Vibrational levels v = 0 to 8 of ²⁶Mg¹²⁷I

The ²Σ⁺ state of ²⁶Mg¹²⁷I, not rotating and with electron spin ignored, is modelled in cm⁻¹ on the whole line by

H = −1.126 d²/dx² + V, V = 18430y² − 500y³ + 300y⁴ − 400y⁵ + 900y⁶, y = 1 − e⁻ˣ < 1.

Here x = 1.2(r − 2.608) for a bond length r in Å, and the reduced mass 21.567 u gives the kinetic coefficient K = 1.126. V was fitted to B3LYP/def2-TZVPP energies from 2.34 to 3.02 Å (rms error 0.3 cm⁻¹ about its unrounded minimum) and made to keep a single well outside that range; the rounded numbers define H.

Enclose the eigenvalues E₀ < … < E₈. Could a single Morse curve have these 9 levels? All claims are about this model, not about experiment.

Bounds, including derived ones and any figure marked "at least", are rounded outwards (lower ones down, upper ones up). Unless stated otherwise, widths and differences come from the printed numbers.

A lower bound on E₈ from a trial function needs one on E₉ first. The Morse curve M = 18300(y − 0.0006)² − 1 lies under V, since V − M ≈ 0.9934 + 21.96y + 130y² − 500y³ + 300y⁴ − 400y⁵ + 900y⁶ is never negative for y ≤ 1 (Sturm's theorem). Its levels, 286.9222(v + ½) − 1.126(v + ½)² − 1, are lower bounds by the min–max principle: E₀ ≥ 142.1, E₁ ≥ 426.8, E₂ ≥ 709.2, E₃ ≥ 989.4, E₄ ≥ 1267.3, E₅ ≥ 1543.0, E₆ ≥ 1816.4, E₇ ≥ 2087.5, E₈ ≥ 2356.4 and E₉ ≥ 2623.1.

As trial functions take φ_v = exp(−(127.35 − v)x − 128e⁻ˣ) L_v^(254.7 − 2v)(256e⁻ˣ), with L a Laguerre polynomial. They are the eigenfunctions of a Morse curve close to 18448(y − 0.00117)², and their mean energies ε and variances σ² are rational. Kato's inequalities, ε − σ²/(β − ε) ≤ E_v ≤ ε + σ²/(ε − α) for E_(v−1) ≤ α < ε < β ≤ E_(v+1), pass each level's best bound so far to its neighbour. Going down, the first step is 2366.5824 − 29.054/(2623.1 − 2366.5824) for E₈. Going up from E₀ ≤ 143.800, the first step is 429.6133 + 13.23/285.8133 for E₁.

v | ε | σ² | lower | upper
0 | 143.7999 | 5.486 | 143.780 | 143.800
1 | 429.6133 | 13.23 | 429.566 | 429.660
2 | 713.1435 | 15.72 | 713.087 | 713.199
3 | 994.3943 | 14.90 | 994.340 | 994.448
4 | 1273.3694 | 12.73 | 1273.323 | 1273.416
5 | 1550.0724 | 11.13 | 1550.031 | 1550.113
6 | 1824.5066 | 12.05 | 1824.462 | 1824.551
7 | 2096.6755 | 17.40 | 2096.610 | 2096.740
8 | 2366.5824 | 29.054 | 2366.469 | 2366.691

Lehmann's method uses all functions at once: if (H − λ)(H − 2623.1) is negative on a j-dimensional space, at least j levels lie between λ and 2623.1, and as at most 9 lie below that, E_(9−j) > λ. Take exp(−(119.35 + k)x − 128e⁻ˣ) for k = 0, …, N − 1, which span φ₀ to φ₈ at N = 9. With Ritz values from above, the widths for some of the levels, in parts per million of the fundamental (285.8 cm⁻¹), are as follows. The first row is the table above, and the others are taken before rounding. Only the first row's time includes optimizing the exponents.

functions | E₀ | E₁ | E₄ | E₆ | E₇ | E₈ | time
one each | 70 | 330 | 330 | 310 | 450 | 780 | 900 ms
N = 9 | <0.001 | <0.001 | 0.81 | 39 | 89 | 320 | 9 ms
N = 13 | <0.001 | <0.001 | <0.001 | <0.001 | 0.0073 | 0.31 | 10 ms
N = 17 | <0.001 | <0.001 | <0.001 | <0.001 | <0.001 | <0.001 | 20 ms

For v = 3, 4 and 5, ε is provably below E_v (by up to 0.0047), so the mean alone would have been a false upper bound. The best of these enclosures for ²⁶Mg¹²⁷I, rounded outwards, are:

v | E_v | E_v − 2E_(v−1) + E_(v−2)
0 | [143.78107, 143.78108] | –
1 | [429.60517, 429.60518] | –
2 | [713.14298, 713.14299] | [−2.28631, −2.28627]
3 | [994.39811, 994.39812] | [−2.28270, −2.28266]
4 | [1273.37410, 1273.37411] | [−2.27916, −2.27912]
5 | [1550.07442, 1550.07443] | [−2.27569, −2.27565]
6 | [1824.50249, 1824.50250] | [−2.27227, −2.27223]
7 | [2096.66165, 2096.66166] | [−2.26893, −2.26889]
8 | [2366.55518, 2366.55519] | [−2.26565, −2.26561]

A Morse spectrum has equal second differences, so these levels are not one. Extrapolating it from the lowest three gives 28E₂ − 48E₁ + 21E₀ for v = 8. That lies in [2366.35727, 2366.35824], and is too low by at least 0.19 cm⁻¹.

Gaps and ratios use the printed bounds unless stated. Intermediate decimals and uncertified values are each rounded from full precision.